Conserved strings in an Ising model with transverse fields on some sites on the complete graph of five sites

Each site has a spin ½ with Pauli matrices X, Y, Z, and a string is a product of these. Find the lowest eigenvalue E₀, and the next, of
  (a) H = 3Z₁Z₂ + 3Z₁Z₃ + 3Z₁Z₄ + 3Z₁Z₅ + 3Z₂Z₃ + 3Z₂Z₄ + 3Z₂Z₅ + 3Z₃Z₄ + 3Z₃Z₅ + 3Z₄Z₅ − 2X₃
  (b) H = −3Z₁Z₂ + Z₁Z₃ − 2Z₁Z₄ − 2Z₁Z₅ − 3Z₂Z₃ − 2Z₂Z₄ − 3Z₂Z₅ − 2Z₃Z₄ − 2Z₃Z₅ + Z₄Z₅ − 3X₄
  (c) H = −3Z₁Z₂ − 2Z₁Z₃ − 3Z₁Z₄ − 2Z₁Z₅ − 3Z₂Z₃ − 3Z₂Z₄ − 3Z₂Z₅ − 2Z₃Z₄ − 3Z₃Z₅ − 2Z₄Z₅ − X₄
  (d) H = Z₁Z₂ + Z₁Z₃ + Z₁Z₄ + Z₁Z₅ + Z₂Z₃ + Z₂Z₄ + Z₂Z₅ + Z₃Z₄ + Z₃Z₅ + Z₄Z₅ − 4X₂

Lower bounds are rounded down. Percentages come from the rounded numbers as printed.

(a) A sum Σ aP of mutually anticommuting strings squares to Σ a², so it is at least −√(Σ a²). Splitting the terms into such groups,
  −2X₃ + 3Z₁Z₃ ≥ −√(4 + 9) = −√13
  3Z₁Z₂ + 3Z₂Z₃ + 3Z₁Z₄ + 3Z₂Z₄ + 3Z₃Z₄ + 3Z₁Z₅ + 3Z₂Z₅ + 3Z₃Z₅ + 3Z₄Z₅ ≥ −27 (term by term)
and E₀ ≥ −27 − √13 ≥ −30.6056.

The independent strings q₁ = Z₁Z₂, q₂ = Z₁Z₄ and q₃ = Z₁Z₅ commute with each other and with every term, so each can be set to ±1. Since Z₂Z₃ = q₁·Z₁Z₃, Z₃Z₄ = q₂·Z₁Z₃, Z₃Z₅ = q₃·Z₁Z₃, Z₁Z₂ = q₁, Z₁Z₄ = q₂, Z₁Z₅ = q₃, Z₂Z₄ = q₁q₂, Z₂Z₅ = q₁q₃, Z₄Z₅ = q₂q₃,
  H = 3q₁ + 3q₂ + 3q₃ + 3q₁q₂ + 3q₁q₃ + 3q₂q₃ + (3 + 3q₁ + 3q₂ + 3q₃)Z₁Z₃ − 2X₃.
Here Z₁Z₃ and X₃ anticommute. In a sector their sum is traceless, and gives a square root with either sign.

Each row is a sector. Its lowest level is the constant, if any, minus the length of each vector of coefficients.
q₁ q₂ q₃ | constant | coefficients of Z₁Z₃, X₃ | lowest level
+ + + | 18 | (12, −2) | 18 − 2√37 ≈ 5.834
+ + − | 0 | (6, −2) | −2√10 ≈ −6.325
+ − + | 0 | (6, −2) | −2√10 ≈ −6.325
+ − − | −6 | (0, −2) | −8
− + + | 0 | (6, −2) | −2√10 ≈ −6.325
− + − | −6 | (0, −2) | −8
− − + | −6 | (0, −2) | −8
− − − | 0 | (−6, −2) | −2√10 ≈ −6.325

Each choice of the q's and of the roots' signs holds two states. So E₀ = −8, with six states. The next level is −2√10, and the gap is 8 − 2√10 ≈ 1.6754. The first bound was 283% too low.

(b) Grouping the terms,
  −3X₄ − 2Z₁Z₄ ≥ −√(9 + 4) = −√13
  −3Z₁Z₂ + Z₁Z₃ − 3Z₂Z₃ − 2Z₂Z₄ − 2Z₃Z₄ − 2Z₁Z₅ − 3Z₂Z₅ − 2Z₃Z₅ + Z₄Z₅ ≥ −19 (term by term)
and E₀ ≥ −19 − √13 ≥ −22.6056.

The independent strings q₁ = Z₁Z₂, q₂ = Z₁Z₃ and q₃ = Z₁Z₅ commute with each other and with every term, so each can be set to ±1. Since Z₂Z₄ = q₁·Z₁Z₄, Z₃Z₄ = q₂·Z₁Z₄, Z₄Z₅ = q₃·Z₁Z₄, Z₁Z₂ = q₁, Z₁Z₃ = q₂, Z₁Z₅ = q₃, Z₂Z₃ = q₁q₂, Z₂Z₅ = q₁q₃, Z₃Z₅ = q₂q₃,
  H = −3q₁ + q₂ − 2q₃ − 3q₁q₂ − 3q₁q₃ − 2q₂q₃ + (−2 − 2q₁ − 2q₂ + q₃)Z₁Z₄ − 3X₄.
Here Z₁Z₄ and X₄ anticommute. In a sector their sum is traceless, and gives a square root with either sign.

q₁ q₂ q₃ | constant | coefficients of Z₁Z₄, X₄ | lowest level
+ + + | −12 | (−5, −3) | −12 − √34 ≈ −17.831
+ + − | 2 | (−7, −3) | 2 − √58 ≈ −5.616
+ − + | −4 | (−1, −3) | −4 − √10 ≈ −7.162
+ − − | 2 | (−3, −3) | 2 − 3√2 ≈ −2.243
− + + | 6 | (−1, −3) | 6 − √10 ≈ 2.838
− + − | 8 | (−3, −3) | 8 − 3√2 ≈ 3.757
− − + | 2 | (3, −3) | 2 − 3√2 ≈ −2.243
− − − | −4 | (1, −3) | −4 − √10 ≈ −7.162

Each choice of the q's and of the roots' signs holds two states. So E₀ = −12 − √34 ≈ −17.8310, with two states. The next level is −4 − √10, and the gap is 8 − √10 + √34 ≈ 10.6687. The first bound was 27% too low.

(c) Grouping the terms,
  −X₄ − 3Z₁Z₄ ≥ −√(1 + 9) = −√10
  −3Z₁Z₂ − 2Z₁Z₃ − 3Z₂Z₃ − 3Z₂Z₄ − 2Z₃Z₄ − 2Z₁Z₅ − 3Z₂Z₅ − 3Z₃Z₅ − 2Z₄Z₅ ≥ −23 (term by term)
and E₀ ≥ −23 − √10 ≥ −26.1623.

As before,
  H = −3q₁ − 2q₂ − 2q₃ − 3q₁q₂ − 3q₁q₃ − 3q₂q₃ + (−3 − 3q₁ − 2q₂ − 2q₃)Z₁Z₄ − X₄.

q₁ q₂ q₃ | constant | coefficients of Z₁Z₄, X₄ | lowest level
+ + + | −16 | (−10, −1) | −16 − √101 ≈ −26.050
+ + − | 0 | (−6, −1) | −√37 ≈ −6.083
+ − + | 0 | (−6, −1) | −√37 ≈ −6.083
+ − − | 4 | (−2, −1) | 4 − √5 ≈ 1.764
− + + | 2 | (−4, −1) | 2 − √17 ≈ −2.123
− + − | 6 | (0, −1) | 5
− − + | 6 | (0, −1) | 5
− − − | −2 | (4, −1) | −2 − √17 ≈ −6.123

Each choice of the q's and of the roots' signs holds two states. So E₀ = −16 − √101 ≈ −26.0499, with two states. The next level is −2 − √17, and the gap is 14 − √17 + √101 ≈ 19.9268. The first bound was 0.43% too low.

(d) Grouping the terms,
  −4X₂ + Z₁Z₂ ≥ −√(16 + 1) = −√17
  Z₁Z₃ + Z₂Z₃ + Z₁Z₄ + Z₂Z₄ + Z₃Z₄ + Z₁Z₅ + Z₂Z₅ + Z₃Z₅ + Z₄Z₅ ≥ −9 (term by term)
and E₀ ≥ −9 − √17 ≥ −13.1232.

The independent strings q₁ = Z₁Z₃, q₂ = Z₁Z₄ and q₃ = Z₁Z₅ commute with each other and with every term, so each can be set to ±1. Since Z₂Z₃ = q₁·Z₁Z₂, Z₂Z₄ = q₂·Z₁Z₂, Z₂Z₅ = q₃·Z₁Z₂, Z₁Z₃ = q₁, Z₁Z₄ = q₂, Z₁Z₅ = q₃, Z₃Z₄ = q₁q₂, Z₃Z₅ = q₁q₃, Z₄Z₅ = q₂q₃,
  H = q₁ + q₂ + q₃ + q₁q₂ + q₁q₃ + q₂q₃ + (1 + q₁ + q₂ + q₃)Z₁Z₂ − 4X₂.
Here Z₁Z₂ and X₂ anticommute. In a sector their sum is traceless, and gives a square root with either sign.

q₁ q₂ q₃ | constant | coefficients of Z₁Z₂, X₂ | lowest level
+ + + | 6 | (4, −4) | 6 − 4√2 ≈ 0.343
+ + − | 0 | (2, −4) | −2√5 ≈ −4.472
+ − + | 0 | (2, −4) | −2√5 ≈ −4.472
+ − − | −2 | (0, −4) | −6
− + + | 0 | (2, −4) | −2√5 ≈ −4.472
− + − | −2 | (0, −4) | −6
− − + | −2 | (0, −4) | −6
− − − | 0 | (−2, −4) | −2√5 ≈ −4.472

Each choice of the q's and of the roots' signs holds two states. So E₀ = −6, with six states. The next level is −2√5, and the gap is 6 − 2√5 ≈ 1.5279. The first bound was 119% too low.